The order of the low levels of two electrons on charges 1, 3/2, 1 and 1 (60° rhombus, R = 2 bohr)

Two electrons move in the continuum around fixed point charges: X(1), X(2), X(3) and X(4) go round a rhombus of side R, whose angle at X(1) is 60°, where R = 2. In atomic units Ĥ = h₁ + h₂ + 1/r₁₂, with h = −∇²/2 − 1/r_X(1) − (3/2)/r_X(2) − 1/r_X(3) − 1/r_X(4). Energies omit the Coulomb energy among the centres, 2·1/2 + 3·(3/2)/2 + 1/3.464 ≈ 3.539. The point group is C2v, with X(1) at (0, 1.73, −0.11), X(2) at (0, 0, 0.89), X(3) at (0, −1.73, −0.11) and X(4) at (0, 0, −1.11). Levels are numbered 1¹A₁, 2¹A₁, … in each sector. How much of their order can be proved?

Bounds are rounded outwards (lower ones down, upper ones up). Gaps come from the printed numbers.

The states of h below −0.514 are counted by the eigenvalues above 1 of its Birman–Schwinger kernel. Expanding that in 1540 Sturmians, with a bound on the rest, shows that eigenvalue number 29 is at most 0.967, so there are only 28: 12×a₁ + 7×b₂ + 6×b₁ + 3×a₂. Gaussian orbitals |i⟩ approximate those, and 2×b₁ + 4×a₁ + 2×b₂ + a₂ more allow for correlation. Bounds on their residuals prove h ≥ Σ eᵢ|i⟩⟨i| − 0.514(1 − P), where P projects on all 37. These are the main ones used below, with their radius about the centre of charge, their mean inverse distance from each kind of centre (which shows where they sit) and their e:

orbital | √⟨r²⟩ | ⟨1/r_X(1)⟩ | ⟨1/r_X(2)⟩ | ⟨1/r_X(4)⟩ | e
1a₁ | 1.28 | 0.56 | 1.31 | 0.66 | −2.7355
2a₁ | 1.66 | 0.52 | 0.87 | 0.98 | −1.9969
1b₂ | 1.94 | 0.78 | 0.55 | 0.52 | −1.9304
3a₁ | 2.27 | 0.70 | 0.52 | 0.63 | −1.4865
1b₁ | 2.1 | 0.44 | 0.56 | 0.50 | −1.4634
4a₁ | 2.9 | 0.38 | 0.49 | 0.43 | −1.1570
2b₂ | 2.7 | 0.43 | 0.46 | 0.43 | −1.0837
1a₂ | 3.0 | 0.40 | 0.38 | 0.37 | −0.9986
5a₁ | 3.0 | 0.36 | 0.45 | 0.41 | −0.9773

Without repulsion a configuration has its bare energy, the sum of its e. A state with an electron outside P is only known to lie above −2.7355 − 0.514 = −3.2495, a ceiling on every bound from these orbitals. Bazley's projection restores part of the repulsion: by Cauchy–Schwarz, 1/r₁₂ is at least the operator that is (Q r₁₂ Q)⁻¹ on a set Q of configurations and 0 elsewhere, so that replacement lowers every level. Here Q holds all 1369 products, and the true Ĥ in the same space gives upper bounds (35 s). Each gap is relative to the level's distance below the one-electron ion at −2.734.

level | leading configuration (uncertified) | its bare energy | lower | upper | gap
1¹A₁ | (1a₁)² 92% | −2.7355 − 2.7355 = −5.4710 | −4.761 | −4.729 | 1.6%
1³A₁ | 1a₁ 2a₁ 98% | −2.7355 − 1.9969 = −4.7324 | −4.261 | −4.249 | 0.79%
1³B₂ | 1a₁ 1b₂ 98% | −2.7355 − 1.9304 = −4.6659 | −4.221 | −4.209 | 0.81%
1¹B₂ | 1a₁ 1b₂ 95% | −2.7355 − 1.9304 = −4.6659 | −4.106 | −4.073 | 2.5%
2¹A₁ | 1a₁ 2a₁ 86% | −2.7355 − 1.9969 = −4.7324 | −4.035 | −3.986 | 3.9%
2³A₁ | 1a₁ 3a₁ 97% | −2.7355 − 1.4865 = −4.2220 | −3.795 | −3.780 | 1.4%
3¹A₁ | 1a₁ 3a₁ 81% | −2.7355 − 1.4865 = −4.2220 | −3.770 | −3.749 | 2.1%
1³B₁ | 1a₁ 1b₁ 96% | −2.7355 − 1.4634 = −4.1989 | −3.756 | −3.747 | 0.89%
1¹B₁ | 1a₁ 1b₁ 91% | −2.7355 − 1.4634 = −4.1989 | −3.691 | −3.673 | 1.9%
3³A₁ | 1a₁ 4a₁ 92% | −2.7355 − 1.1570 = −3.8925 | −3.527 | −3.516 | 1.4%
4¹A₁ | 1a₁ 4a₁ 72% | −2.7355 − 1.1570 = −3.8925 | −3.511 | −3.492 | 2.5%
2³B₂ | 2a₁ 1b₂ 94% | −1.9969 − 1.9304 = −3.9273 | −3.500 | −3.486 | 1.9%
2¹B₂ | 2a₁ 1b₂ 50% | −1.9969 − 1.9304 = −3.9273 | −3.499 | −3.486 | 1.7%
3³B₂ | 1a₁ 2b₂ 90% | −2.7355 − 1.0837 = −3.8192 | −3.444 | −3.433 | 1.6%
5¹A₁ | (2a₁)² 51% | −1.9969 − 1.9969 = −3.9938 | −3.432 | −3.407 | 3.7%
1³A₂ | 1a₁ 1a₂ 93% | −2.7355 − 0.9986 = −3.7341 | −3.391 | −3.380 | 1.7%
1¹A₂ | 1a₁ 1a₂ 91% | −2.7355 − 0.9986 = −3.7341 | −3.390 | −3.379 | 1.7%
4³A₁ | 1a₁ 5a₁ 47% | −2.7355 − 0.9773 = −3.7128 | −3.385 | −3.376 | 1.4%

The same calculation puts every other level at −3.375 or above, so exactly 9·1 + 9·3 = 36 states lie lower, counting each level's spin and spatial degeneracy. The proved order is 1¹A₁ < 1³A₁ < 1³B₂ < 1¹B₂ < 2¹A₁ < 2³A₁ < {3¹A₁, 1³B₁} < 1¹B₁ < 3³A₁ < {4¹A₁, 2³B₂, 2¹B₂} < 3³B₂ < 5¹A₁ < {1³A₂, 1¹A₂, 4³A₁}, with overlapping enclosures in braces. Repulsion puts 3³B₂ below 5¹A₁, although 1a₁ 2b₂ starts 0.1746 above (2a₁)².

Separate Temple–Lehmann bounds with correlated Gaussians narrow 1¹A₁ to [−4.7336489, −4.7336086], 1³A₁ to [−4.2510276, −4.2509348], 1³B₂ to [−4.2105552, −4.2105178], 2¹A₁ to [−3.9968, −3.9940] and 3¹A₁ to [−3.7589, −3.7533].

Where one configuration makes up at least half of both a triplet and a singlet of the same symmetry, the best of these enclosures test Hund's rule. The means are those of the pure configuration in each spin:

configuration | levels | ⟨r₁₂⟩ | ⟨1/r₁₂⟩ | singlet − triplet | lower level
1a₁ 2a₁ | 1³A₁, 2¹A₁ | 2.28, 1.70 | 0.498, 0.822 | [0.2541348, 0.2570276] | triplet
1a₁ 1b₂ | 1³B₂, 1¹B₂ | 2.41, 1.94 | 0.473, 0.652 | [0.1045178, 0.1375552] | triplet
1a₁ 3a₁ | 2³A₁, 3¹A₁ | 2.49, 2.40 | 0.456, 0.555 | [0.0211, 0.0417] | triplet
1a₁ 1b₁ | 1³B₁, 1¹B₁ | 2.43, 2.13 | 0.478, 0.600 | [0.056, 0.083] | triplet
1a₁ 4a₁ | 3³A₁, 4¹A₁ | 2.90, 2.83 | 0.407, 0.483 | [0.005, 0.035] | triplet
2a₁ 1b₂ | 2³B₂, 2¹B₂ | 2.50, 2.27 | 0.458, 0.556 | [−0.013, 0.014] | undecided
1a₁ 1a₂ | 1³A₂, 1¹A₂ | 3.04, 3.02 | 0.379, 0.399 | [−0.010, 0.012] | undecided